Casimir bounds for a Heisenberg magnet on the infinite square-kagome lattice

Site i has spin sᵢ and spin vector Sᵢ (ħ = 1), for which its name also stands. Letters name the sites of a cell, subscripts give the cell's coordinates, and H is the sum of h over all translations. Enclose the ground-state energy per cell, e₀, for
  (a) h = 3a₀₀·b₀₀ + 3b₀₀·c₀₀ + 3c₀₀·d₀₀ + 3a₀₀·d₀₀ + a₀₀·f₀₀ + b₀₀·f₀₀ + c₁₀·f₀₀ + d₁₀·f₀₀ + b₀₀·g₀₀ + c₀₀·g₀₀ + a₀₁·g₀₀ + d₀₁·g₀₀, with all spins 3/2
  (b) h = 4a₀₀·b₀₀ + 4b₀₀·c₀₀ + 4c₀₀·d₀₀ + 4a₀₀·d₀₀ + a₀₀·f₀₀ + b₀₀·f₀₀ + c₁₀·f₀₀ + d₁₀·f₀₀ + b₀₀·g₀₀ + c₀₀·g₀₀ + a₀₁·g₀₀ + d₀₁·g₀₀, with all spins 1/2

(a) Giving each term its own lowest eigenvalue, e₀ ≥ −75. Larger blocks can do better, and the addition of angular momenta solves some of them. Translates of a term count as the same term.

If the spins of two groups of sites add up to p ≥ q, the scalar product of their spin vectors is at least −q(p + 1). Allowing stars (a site with some of its neighbours), write h as the sum of the left sides in
  a₀₁·(g₀₀ + b₀₁ + d₀₁ + f₀₁) ≥ −(3/2)·7 = −21/2
  b₀₀·(a₀₀ + c₀₀) ≥ −(3/2)·4 = −6
  b₀₀·(a₀₀ + c₀₀ + f₀₀ + g₀₀) ≥ −21/2
  c₁₀·(f₀₀ + b₁₀ + d₁₀ + g₁₀) ≥ −21/2
  d₀₀·(a₀₀ + c₀₀) ≥ −6
  d₁₁·(g₁₀ + f₀₁ + a₁₁ + c₁₁) ≥ −21/2
The shared terms add up: 1 + 1 + 1 = 3 for a₀₀·b₀₀, a₀₀·d₀₀, b₀₀·c₀₀, c₀₀·d₀₀. So e₀ ≥ −54.

Over all pairs of a group with total spin S, Σ Sᵢ·Sⱼ = [S(S+1) − Σ sᵢ(sᵢ+1)]/2. Allowing fully connected groups, write h as the sum of the left sides in
  2a₀₀·(b₀₀ + d₀₀) ≥ −2·(3/2)·4 = −12
  2c₀₀·(b₀₀ + d₀₀) ≥ −12
  a₀₀·b₀₀ + a₀₀·f₀₀ + b₀₀·f₀₀ ≥ (3/4 − 3·(15/4))/2 = −21/4
  b₀₀·c₀₀ + b₀₀·g₀₀ + c₀₀·g₀₀ ≥ −21/4
  f₀₀·c₁₀ + f₀₀·d₁₀ + c₁₀·d₁₀ ≥ −21/4
  g₀₀·a₀₁ + g₀₀·d₀₁ + a₀₁·d₀₁ ≥ −21/4
Here 2 + 1 = 3 for a₀₀·b₀₀, a₀₀·d₀₀, b₀₀·c₀₀, c₀₀·d₀₀. So e₀ ≥ −45. Allowing bipartite blocks (two groups with every bond between them) gains nothing.

For an upper bound, take the state, repeated in every cell, with
  b₀₀ + d₀₀ (spin 3) and a₀₀ + c₀₀ (spin 3) coupled to spin 0, with scalar product −12
  f₀₀ᶻ = g₀₀ᶻ = 3/2
In a group of sites at its largest spin p, Sᵢ acts as sᵢ/p times the group's spin, and an inner bond gives sᵢsⱼ. A bond between separate factors of the state gives ⟨Sᵢᶻ⟩⟨Sⱼᶻ⟩. This gives ⟨h⟩ = 3·(−3) + 3·(−3) + 3·(−3) + 3·(−3) = −36.

Hence −45 ≤ e₀ ≤ −36, a gap of 25% of the trial energy's depth below the spectrum's mean (at 0).

(b) Term by term, e₀ ≥ −18.

Allowing stars, write h as the sum of the left sides in
  a₀₁·(g₀₀ + b₀₁ + d₀₁ + f₀₁) ≥ −(1/2)·3 = −3/2
  2b₀₀·(a₀₀ + c₀₀) ≥ −2·(1/2)·2 = −2
  b₀₀·(a₀₀ + c₀₀ + f₀₀ + g₀₀) ≥ −3/2
  c₁₀·(f₀₀ + b₁₀ + d₁₀ + g₁₀) ≥ −3/2
  2d₀₀·(a₀₀ + c₀₀) ≥ −2
  d₁₁·(g₁₀ + f₀₁ + a₁₁ + c₁₁) ≥ −3/2
Here 1 + 2 + 1 = 4 for a₀₀·b₀₀, a₀₀·d₀₀, c₀₀·d₀₀; 2 + 1 + 1 = 4 for b₀₀·c₀₀. So e₀ ≥ −10.

Allowing fully connected groups, write h as the sum of the left sides in
  3a₀₀·(b₀₀ + d₀₀) ≥ −3·(1/2)·2 = −3
  3c₀₀·(b₀₀ + d₀₀) ≥ −3
  a₀₀·b₀₀ + a₀₀·f₀₀ + b₀₀·f₀₀ ≥ (3/4 − 3·(3/4))/2 = −3/4
  b₀₀·c₀₀ + b₀₀·g₀₀ + c₀₀·g₀₀ ≥ −3/4
  f₀₀·c₁₀ + f₀₀·d₁₀ + c₁₀·d₁₀ ≥ −3/4
  g₀₀·a₀₁ + g₀₀·d₀₁ + a₀₁·d₀₁ ≥ −3/4
Here 3 + 1 = 4 for a₀₀·b₀₀, a₀₀·d₀₀, b₀₀·c₀₀, c₀₀·d₀₀. So e₀ ≥ −9. Allowing bipartite blocks gains nothing.

For an upper bound, take the state, repeated in every cell, with
  b₀₀ + d₀₀ (spin 1) and a₀₀ + c₀₀ (spin 1) coupled to spin 0, with scalar product −2
  f₀₀ᶻ = g₀₀ᶻ = 1/2
This gives ⟨h⟩ = 4·(−1/2) + 4·(−1/2) + 4·(−1/2) + 4·(−1/2) = −8.

Hence −9 ≤ e₀ ≤ −8, a gap of 13% of the trial energy's depth below the spectrum's mean (at 0).